Squares of differential operators for a quartic dispersion

(a) On the line, with p = −i d/dx, let H = p⁴ + 6px²p + p² + x⁴. Enclose E₀, the infimum of ⟨H⟩.
(b) As in (a), with H = p⁴ + 6px²p + 3p² + x⁴.
(c) As in (a), with H = p⁴ + 6px²p + 4p² + x⁴.

Bounds are rounded outwards (lower ones down, upper ones up). Gaps and percentages come from the rounded numbers as printed.

(a) H is real, so take ψ real. Products are reduced by parts: ∫fψψ′ = −½∫f′ψ², ∫fψ′ψ″ = −½∫f′ψ′² and ∫fψψ″ = ∫(½f″ψ² − fψ′²).

The squares
  ‖ψ″ − x²ψ + ψ‖² = ⟨p⁴ + 2px²p − 2p² + x⁴ − 2x² − 1⟩
  4‖xψ′‖² = ⟨4px²p⟩
  3‖ψ′ + (4/5)xψ‖² = ⟨3p² + (48/25)x² − 12/5⟩
  (2/25)‖xψ‖² = ⟨(2/25)x²⟩
add up to ⟨H − 17/5⟩, so E₀ ≥ 17/5 = 3.4.

Mixing xψ′ into the squares does better:
  ‖ψ″ + x²ψ + (113/40)xψ′ + (27/20)ψ‖² = ⟨p⁴ + (9569/1600)px²p − (221/40)p² + x⁴ − (231/40)x² + 7/800⟩
  (31/1600)‖xψ′ + (18/31)ψ‖² = ⟨(31/1600)px²p − 117/24800⟩
  (261/40)‖ψ′ + (245/261)xψ‖² = ⟨(261/40)p² + (12005/2088)x² − 49/8⟩
  (133/5220)‖xψ‖² = ⟨(133/5220)x²⟩
These add up to ⟨H − 759/124⟩, so E₀ ≥ 759/124 > 6.12.

The state e^(−x²/2) has ⟨p⁴⟩ = 3/4, ⟨px²p⟩ = 3/4, ⟨p²⟩ = 1/2 and ⟨x⁴⟩ = 3/4, so E₀ ≤ 3/4 + 9/2 + 1/2 + 3/4 = 13/2 = 6.5.

So 6.12 ≤ E₀ ≤ 6.50, a gap of 12% of the height above the least value of H's Weyl symbol (3.28). Numerically (uncertified) E₀ ≈ 6.284. On the same scale the lower bounds 3.40 and 6.12 miss it by 88% and 5.0%, and the upper by 6.6%.

(b) The squares
  ‖ψ″ − x²ψ + (7/6)ψ‖² = ⟨p⁴ + 2px²p − (7/3)p² + x⁴ − (7/3)x² − 23/36⟩
  4‖xψ′‖² = ⟨4px²p⟩
  (16/3)‖ψ′ + (21/32)xψ‖² = ⟨(16/3)p² + (147/64)x² − 7/2⟩
  (7/192)‖xψ‖² = ⟨(7/192)x²⟩
add up to ⟨H − 149/36⟩, so E₀ ≥ 149/36 > 4.13.

Mixing xψ′ into the squares does better:
  ‖ψ″ + x²ψ + (14/5)xψ′ + (6/5)ψ‖² = ⟨p⁴ + (146/25)px²p − (26/5)p² + x⁴ − 6x² + 2/25⟩
  (4/25)‖xψ′ + (1/4)ψ‖² = ⟨(4/25)px²p − 3/100⟩
  (41/5)‖ψ′ + (35/41)xψ‖² = ⟨(41/5)p² + (245/41)x² − 7⟩
  (1/41)‖xψ‖² = ⟨(1/41)x²⟩
These add up to ⟨H − 139/20⟩, so E₀ ≥ 139/20 = 6.95.

The state e^(−3x²/8) has ⟨p⁴⟩ = 27/64, ⟨px²p⟩ = 3/4, ⟨p²⟩ = 3/8 and ⟨x⁴⟩ = 4/3, so E₀ ≤ 27/64 + 9/2 + 9/8 + 4/3 = 1417/192 < 7.39.

So 6.95 ≤ E₀ ≤ 7.39, a gap of 11% of the height above the least value of H's Weyl symbol (4.18). Numerically (uncertified) E₀ ≈ 7.178. On the same scale the lower bounds 4.13 and 6.95 miss it by 73% and 5.5%, and the upper by 5.1%.

(c) The squares
  ‖ψ″ − x²ψ + (5/4)ψ‖² = ⟨p⁴ + 2px²p − (5/2)p² + x⁴ − (5/2)x² − 7/16⟩
  4‖xψ′‖² = ⟨4px²p⟩
  (13/2)‖ψ′ + (8/13)xψ‖² = ⟨(13/2)p² + (32/13)x² − 4⟩
  (1/26)‖xψ‖² = ⟨(1/26)x²⟩
add up to ⟨H − 71/16⟩, so E₀ ≥ 71/16 > 4.43.

Mixing xψ′ into the squares does better:
  ‖ψ″ + x²ψ + (14/5)xψ′ + (6/5)ψ‖² = ⟨p⁴ + (146/25)px²p − (26/5)p² + x⁴ − 6x² + 2/25⟩
  (4/25)‖xψ′ + (1/4)ψ‖² = ⟨(4/25)px²p − 3/100⟩
  (46/5)‖ψ′ + (37/46)xψ‖² = ⟨(46/5)p² + (1369/230)x² − 37/5⟩
  (11/230)‖xψ‖² = ⟨(11/230)x²⟩
These add up to ⟨H − 147/20⟩, so E₀ ≥ 147/20 = 7.35.

The state e^(−3x²/8) has ⟨p⁴⟩ = 27/64, ⟨px²p⟩ = 3/4, ⟨p²⟩ = 3/8 and ⟨x⁴⟩ = 4/3, so E₀ ≤ 27/64 + 9/2 + 3/2 + 4/3 = 1489/192 < 7.76.

So 7.35 ≤ E₀ ≤ 7.76, a gap of 8.9% of the height above the least value of H's Weyl symbol (4.59). Numerically (uncertified) E₀ ≈ 7.590. On the same scale the lower bounds 4.43 and 7.35 miss it by 69% and 5.2%, and the upper by 3.7%.